Three Coulomb attractions of strengths 1, 2 and 2 between masses 1, 4 and 12

In the 3D continuum (ħ = 1), three particles with masses 1, 4 and 12 have
H = p₁²/2 + p₂²/8 + p₃²/24 − 1/r₁₂ − 2/r₁₃ − 2/r₂₃.
E is the bottom of the spectrum at zero total momentum.

Final and intermediate bounds are rounded outwards (lower ones down, upper ones up), with their coefficients rounded in the safe direction and the minima after the result to the nearest. Gaps come from the printed bounds.

1. Pairs. If the momentum k is conjugate to a separation r, then ak² − g/r is a hydrogen atom, so at least −g²/(4a). A sum of such terms is at least the sum of their minima. If each particle splits its kinetic energy equally among its pairs, they get a = 5/16, 13/48, 1/12, and E ≥ −(1/(5/16) + 4/(13/48) + 4/(1/12))/4 = −1072/65 ≥ −16.493.

2. Pairs at zero total momentum. Each of these momenta is conjugate to its pair's separation, and is squared using p₁ + p₂ + p₃ = 0:
k₁₂ = 0.9p₁ − p₂/10, k₁₂² = 0.9p₁² + p₂²/10 − 0.09p₃²
k₁₃ = 0.95p₁ − p₃/20, k₁₃² = 0.95p₁² − 0.0475p₂² + p₃²/20
k₂₃ = 3p₂/4 − p₃/4, k₂₃² = −3p₁²/16 + 3p₂²/4 + p₃²/4
The kinetic energy is at least 0.2k₁₂² + 0.369k₁₃² + 0.163k₂₃², term by term:
p₁²: 0.9·0.2 + 0.95·0.369 − (3/16)·0.163 ≤ 1/2
p₂²: 0.1·0.2 − 0.0475·0.369 + (3/4)·0.163 ≤ 1/8
p₃²: −0.09·0.2 + 0.05·0.369 + (1/4)·0.163 ≤ 1/24
So E ≥ −(1/0.2 + 4/0.369 + 4/0.163)/4 ≥ −10.095.

3. Local energy. The positive ψ = exp(−0.8r₁₂ − 24r₁₃/13 − 6r₂₃) cancels every 1/r, and by Barta's inequality E is at least the least value of
Hψ/ψ = −0.4 − 24/13 − 6 − (96/65)·cos θ₁ − 1.2·cos θ₂ − (12/13)·cos θ₃,
where θᵢ is the triangle's angle at i. With unit vectors eᵢ along the opposite sides, taken round the triangle, Σ wᵢ cos θᵢ = w₁w₂w₃(Σ 1/wᵢ² − |Σ eᵢ/wᵢ|²)/2. Dropping the square leaves ((96/65)·1.2/(12/13) + (96/65)·(12/13)/1.2 + 1.2·(12/13)/(96/65))/2 = 64323/33800. So E ≥ −10.150.

4. A trial state. Any state's mean energy bounds E from above. Put r₁₂ = x + y, r₁₃ = x + z, r₂₃ = y + z, with volume r₁₂r₁₃r₂₃ dx dy dz. For the weight exp(−αx − βy − γz), let Π = αβγ. In units of 1/Π³, the overlap (the integral of 1) is 2(α + β + γ)(αβ + αγ + βγ) − 4Π, and the integral of 1/r₁₂ is 2α²β² + (α + β + γ)Π. By parts, ψ = e^(−F) has ⟨p²⟩ = ⟨∇²F⟩/2. Take ψ = exp(−r₁₂/2 − r₁₃ − 7r₂₃/2).
ψ² has (α, β, γ) = (3, 8, 9), Π = 216 and overlap 2·20·123 − 4·216 = 4056. 1/r₁₂ gives 2·24² + 4320 = 5472, 1/r₁₃ gives 2·27² + 4320 = 5778 and 1/r₂₃ gives 2·72² + 4320 = 14688.
Then p₁² gives (1/2)·5472 + 5778 = 8514, p₂² gives (1/2)·5472 + (7/2)·14688 = 54144 and p₃² gives 5778 + (7/2)·14688 = 57186. The kinetic energy is (1/2)·8514 + (1/8)·54144 + (1/24)·57186 = 53631/4 and the net attraction is 5472 + 2·5778 + 2·14688 = 46404.
Multiplying the exponents by λ gives ⟨H⟩ ≤ 3.3057λ² − 11.440λ. At λ ≈ 1.730, E ≤ −11.440²/(4·3.3057) ≤ −9.897.

Result: −10.095 ≤ E ≤ −9.897. Relative to the trial state's total binding, 9.897, the gaps are 66.6% (equal shares), 2.0% (tuned shares) and 2.6% (local energy). A large basis gives −9.909 (uncertified), 0.186 above the lower bound and 0.012 below the upper.

In the trial state at λ = 1.730, ⟨p₁²⟩ ≈ 6.2824, ⟨p₂²⟩ ≈ 39.953 and ⟨p₃²⟩ ≈ 42.197. The pair terms of step 2 then average:
12: 0.2·5.8517 − 2.3340 ≈ −1.164, against the minimum −1.250
13: 0.369·6.1804 − 2·2.4645 ≈ −2.648, against the minimum −2.710
23: 0.163·39.336 − 2·6.2649 ≈ −6.118, against the minimum −6.135

Second case. Three particles with masses 1, 4 and 12 have
H = p₁²/2 + p₂²/8 + p₃²/24 − 2/r₁₂ − 1/r₁₃ − 3/r₂₃.

1. Pairs. If each particle splits its kinetic energy equally among its pairs, they get a = 5/16, 13/48, 1/12, and E ≥ −(4/(5/16) + 1/(13/48) + 9/(1/12))/4 = −2023/65 ≥ −31.13.

2. Pairs at zero total momentum.
k₁₂ = 0.94p₁ − 0.06p₂, k₁₂² = 0.94p₁² + 0.06p₂² − 0.0564p₃²
k₁₃ = p₁, k₁₃² = p₁²
k₂₃ = 5p₂/8 − 3p₃/8, k₂₃² = −15p₁²/64 + 5p₂²/8 + 3p₃²/8
The kinetic energy is at least 0.362k₁₂² + 0.198k₁₃² + 0.165k₂₃², term by term:
p₁²: 0.94·0.362 + 0.198 − (15/64)·0.165 ≤ 1/2
p₂²: 0.06·0.362 + (5/8)·0.165 ≤ 1/8
p₃²: −0.0564·0.362 + (3/8)·0.165 ≤ 1/24
So E ≥ −(4/0.362 + 1/0.198 + 9/0.165)/4 ≥ −17.67.

3. Local energy. The positive ψ = exp(−1.6r₁₂ − 12r₁₃/13 − 9r₂₃) cancels every 1/r, and by Barta's inequality E is at least the least value of
Hψ/ψ = −1.6 − 6/13 − 27/2 − (96/65)·cos θ₁ − 3.6·cos θ₂ − (9/13)·cos θ₃,
where θᵢ is the triangle's angle at i. With unit vectors eᵢ along the opposite sides, taken round the triangle, Σ wᵢ cos θᵢ = w₁w₂w₃(Σ 1/wᵢ² − |Σ eᵢ/wᵢ|²)/2. Here that vector's length is at least 13/9 − 5/18 − 65/96 ≥ 0, so the cosine terms are largest on a line with particle 3 in the middle, where they give 3.6 + 96/65 − 9/13 = 57/13. So E ≥ −19.95.

4. A trial state. Take ψ = exp(−r₁₂/2 − r₁₃ − 5r₂₃).
ψ² has (α, β, γ) = (3, 11, 12), Π = 396 and overlap 2·26·201 − 4·396 = 8868. 1/r₁₂ gives 2·33² + 10296 = 12474, 1/r₁₃ gives 2·36² + 10296 = 12888 and 1/r₂₃ gives 2·132² + 10296 = 45144.
Then p₁² gives (1/2)·12474 + 12888 = 19125, p₂² gives (1/2)·12474 + 5·45144 = 231957 and p₃² gives 12888 + 5·45144 = 238608. The kinetic energy is (1/2)·19125 + (1/8)·231957 + (1/24)·238608 = 387993/8 and the net attraction is 2·12474 + 12888 + 3·45144 = 173268.
Multiplying the exponents by λ gives ⟨H⟩ ≤ 5.4691λ² − 19.538λ. At λ ≈ 1.786, E ≤ −19.538²/(4·5.4691) ≤ −17.44.

Result: −17.67 ≤ E ≤ −17.44. Relative to the trial state's total binding, 17.44, the gaps are 78.5% (equal shares), 1.3% (tuned shares) and 14.4% (local energy). A large basis gives −17.48 (uncertified).

In the trial state at λ = 1.786, ⟨p₁²⟩ ≈ 6.8792, ⟨p₂²⟩ ≈ 83.434 and ⟨p₃²⟩ ≈ 85.827. The pair terms of step 2 then average:
12: 0.362·6.6318 − 2·2.5122 ≈ −2.62, against the minimum −2.76
13: 0.198·6.8792 − 2.5956 ≈ −1.23, against the minimum −1.26
23: 0.165·82.719 − 3·9.0919 ≈ −13.63, against the minimum −13.64

Third case. Three particles with masses 1, 4 and 12 have
H = p₁²/2 + p₂²/8 + p₃²/24 − 2/r₁₂ − 2/r₁₃ − 1/r₂₃.

1. Pairs. If each particle splits its kinetic energy equally among its pairs, they get a = 5/16, 13/48, 1/12, and E ≥ −(4/(5/16) + 4/(13/48) + 1/(1/12))/4 = −643/65 ≥ −9.893.

2. Pairs at zero total momentum.
k₁₂ = 0.7p₁ − 0.3p₂, k₁₂² = 0.7p₁² + 0.3p₂² − 0.21p₃²
k₁₃ = 0.8p₁ − p₃/5, k₁₃² = 0.8p₁² − 0.16p₂² + p₃²/5
k₂₃ = 0.6p₂ − 0.4p₃, k₂₃² = −0.24p₁² + 0.6p₂² + 0.4p₃²
The kinetic energy is at least 0.36k₁₂² + 0.346k₁₃² + 0.12k₂₃², term by term:
p₁²: 0.7·0.36 + 0.8·0.346 − 0.24·0.12 = 1/2
p₂²: 0.3·0.36 − 0.16·0.346 + 0.6·0.12 ≤ 1/8
p₃²: −0.21·0.36 + 0.2·0.346 + 0.4·0.12 ≤ 1/24
So E ≥ −(4/0.36 + 4/0.346 + 1/0.12)/4 ≥ −7.752.

3. Local energy. The positive ψ = exp(−1.6r₁₂ − 24r₁₃/13 − 3r₂₃) cancels every 1/r, and by Barta's inequality E is at least the least value of
Hψ/ψ = −1.6 − 24/13 − 3/2 − (192/65)·cos θ₁ − 1.2·cos θ₂ − (6/13)·cos θ₃,
where θᵢ is the triangle's angle at i. With unit vectors eᵢ along the opposite sides, taken round the triangle, Σ wᵢ cos θᵢ = w₁w₂w₃(Σ 1/wᵢ² − |Σ eᵢ/wᵢ|²)/2. Here that vector's length is at least 13/6 − 65/192 − 5/6 ≥ 0, so the cosine terms are largest on a line with particle 3 in the middle, where they give 192/65 + 1.2 − 6/13 = 48/13. So E ≥ −8.639.

4. A trial state. Take ψ = exp(−3r₁₂/2 − 2r₁₃ − 4r₂₃).
ψ² has (α, β, γ) = (7, 11, 12), Π = 924 and overlap 2·30·293 − 4·924 = 13884. 1/r₁₂ gives 2·77² + 27720 = 39578, 1/r₁₃ gives 2·84² + 27720 = 41832 and 1/r₂₃ gives 2·132² + 27720 = 62568.
Then p₁² gives (3/2)·39578 + 2·41832 = 143031, p₂² gives (3/2)·39578 + 4·62568 = 309639 and p₃² gives 2·41832 + 4·62568 = 333936. The kinetic energy is (1/2)·143031 + (1/8)·309639 + (1/24)·333936 = 993075/8 and the net attraction is 2·39578 + 2·41832 + 62568 = 225388.
Multiplying the exponents by λ gives ⟨H⟩ ≤ 8.9409λ² − 16.233λ. At λ ≈ 0.9078, E ≤ −16.233²/(4·8.9409) ≤ −7.368.

Result: −7.752 ≤ E ≤ −7.368. Relative to the trial state's total binding, 7.368, the gaps are 34.3% (equal shares), 5.2% (tuned shares) and 17.3% (local energy). A large basis gives −7.397 (uncertified).

In the trial state at λ = 0.9078, ⟨p₁²⟩ ≈ 8.4898, ⟨p₂²⟩ ≈ 18.379 and ⟨p₃²⟩ ≈ 19.821. The pair terms of step 2 then average:
12: 0.36·7.2942 − 2·2.5878 ≈ −2.550, against the minimum −2.778
13: 0.346·7.8154 − 2·2.7352 ≈ −2.766, against the minimum −2.890
23: 0.12·16.918 − 4.0910 ≈ −2.061, against the minimum −2.083